A one-dimensional mixture of three Bose gases with contact repulsion

Spinless particles fill an infinite line, with ħ = 1, total density 1 and pair potentials λc δ(x − x′). We bound the ground-state energy per particle, E, at λ = 0.02, 0.2, 1 and 10.

Species | Density | Mass | c with A | c with B | c with C
A (boson) | 0.5 | 1 | 6 | 1 | 5
B (boson) | 0.1 | 0.5 | 1 | 6 | 1
C (boson) | 0.4 | 4 | 5 | 1 | 8

Bounds on E and e(γ) are rounded outwards (lower ones down, upper ones up). Gaps come from the printed numbers.

A Lieb–Liniger gas of density n, inverse mass μ and coupling g has the energy density μn³e(γ)/2, with γ = g/(μn). Here e rises from γ at weak coupling to π²/3, and is enclosed from its integral equation, at the unrounded γ. The lowest state of any symmetry is bosonic, so this is a lower bound for any set of species that share μ and g. Split H into such pieces, where the μ's of those that hold a species add to at most its 1/mass, and the g's of those that hold a pair to at most its λc. The pieces' energies add to a lower bound.

λ | Piece | n | μ | g | γ | e(γ) ≥ | Energy
0.02 | ABC | 1 | 0.048 | 0.02 | 0.417 | 0.3136 | 0.00753
0.02 | AC | 0.9 | 0.16 | 0.08 | 0.556 | 0.3995 | 0.02330
0.02 | A | 0.5 | 0.792 | 0.02 | 0.0505 | 0.04585 | 0.00227
0.02 | B | 0.1 | 1.952 | 0.1 | 0.512 | 0.3734 | 0.00036
0.02 | C | 0.4 | 0.042 | 0.06 | 3.57 | 1.491 | 0.00200
So E ≥ 0.0354.
0.2 | ABC | 1 | 0.061 | 0.2 | 3.28 | 1.422 | 0.0434
0.2 | AC | 0.9 | 0.189 | 0.785 | 4.61 | 1.702 | 0.1173
0.2 | A | 0.5 | 0.75 | 0.215 | 0.573 | 0.4101 | 0.0192
0.2 | B | 0.1 | 1.939 | 1 | 5.16 | 1.794 | 0.0017
So E ≥ 0.181. Unused coupling: AC 0.015, CC 0.615.
1 | ABC | 1 | 0.11 | 1 | 9.09 | 2.242 | 0.1233
1 | AC | 0.9 | 0.14 | 2.2 | 17.5 | 2.655 | 0.1355
1 | A | 0.5 | 0.75 | 2.8 | 7.47 | 2.093 | 0.0981
1 | B | 0.1 | 1.89 | 5 | 26.5 | 2.846 | 0.0027
So E ≥ 0.359. Unused coupling: AC 1.8, CC 4.8.
10 | ABC | 1 | 0.25 | 6 | 24.0 | 2.806 | 0.351
10 | AB | 0.6 | 0.52 | 3.99 | 12.8 | 2.475 | 0.139
10 | A | 0.5 | 0.23 | 50.01 | 435 | 3.259 | 0.047
10 | B | 0.1 | 1.23 | 50.01 | 407 | 3.257 | 0.002
So E ≥ 0.53. Unused coupling: AB 0.01, AC 44, BC 4, CC 74.

From above, a group of species shares one Lieb–Liniger wavefunction, with μ averaged over its particles and g over its pairs. Groups that overlap are independent, and add the mean field λc n n′ for each two of their species. Separate domains divide the line; n is then the density inside one, and its energy is weighted by its share.

λ | Group | Domain (share) | n | μ | g | γ | e(γ) ≤ | Energy
0.02 | A | 1 (1) | 0.5 | 1 | 0.12 | 0.240 | 0.1939 | 0.01212
0.02 | B | 1 (1) | 0.1 | 2 | 0.12 | 0.600 | 0.4259 | 0.00043
0.02 | C | 1 (1) | 0.4 | 0.25 | 0.16 | 1.60 | 0.9024 | 0.00722
Mean field adds 0.02180, so E ≤ 0.0416.
0.2 | A | 1 (0.59) | 50/59 | 1 | 1.2 | 1.42 | 0.8277 | 0.1486
0.2 | B | 1 (0.59) | 10/59 | 2 | 1.2 | 3.54 | 1.485 | 0.0043
0.2 | C | 2 (0.41) | 40/41 | 0.25 | 1.6 | 6.56 | 1.991 | 0.0948
Mean field adds 0.0169, so E ≤ 0.265.
1 | A | 1 (0.64) | 25/32 | 1 | 6 | 7.68 | 2.115 | 0.3227
1 | B | 1 (0.64) | 5/32 | 2 | 6 | 19.2 | 2.705 | 0.0066
1 | C | 2 (0.36) | 10/9 | 0.25 | 8 | 28.8 | 2.879 | 0.1777
Mean field adds 0.0781, so E ≤ 0.586.
10 | A | 1 (0.57) | 50/57 | 1 | 60 | 68.4 | 3.106 | 0.597
10 | B | 2 (0.14) | 5/7 | 2 | 60 | 42.0 | 2.999 | 0.153
10 | C | 3 (0.29) | 40/29 | 0.25 | 80 | 232 | 3.234 | 0.308
So E ≤ 1.06.

Method | λ = 0.02 | λ = 0.2 | λ = 1 | λ = 10
E ≥, pieces of one species (0.03 s per λ) | 0.0197 | 0.096 | 0.180 | 0.22
E ≥, pieces of up to two species (0.06 s) | 0.0353 | 0.180 | 0.357 | 0.52
E ≥, pieces of up to three species (0.06 s) | 0.0354 | 0.181 | 0.359 | 0.53
E ≤, all independent | 0.0416 | 0.315 | 1.271 | 11.13
E ≤, one group | 0.0431 | 0.304 | 0.782 | 1.24
E ≤, all apart | 0.0536 | 0.324 | 0.726 | 1.06
E ≤, best grouping | 0.0416 | 0.265 | 0.586 | 1.06
best gap/upper bound | 15% | 32% | 39% | 50%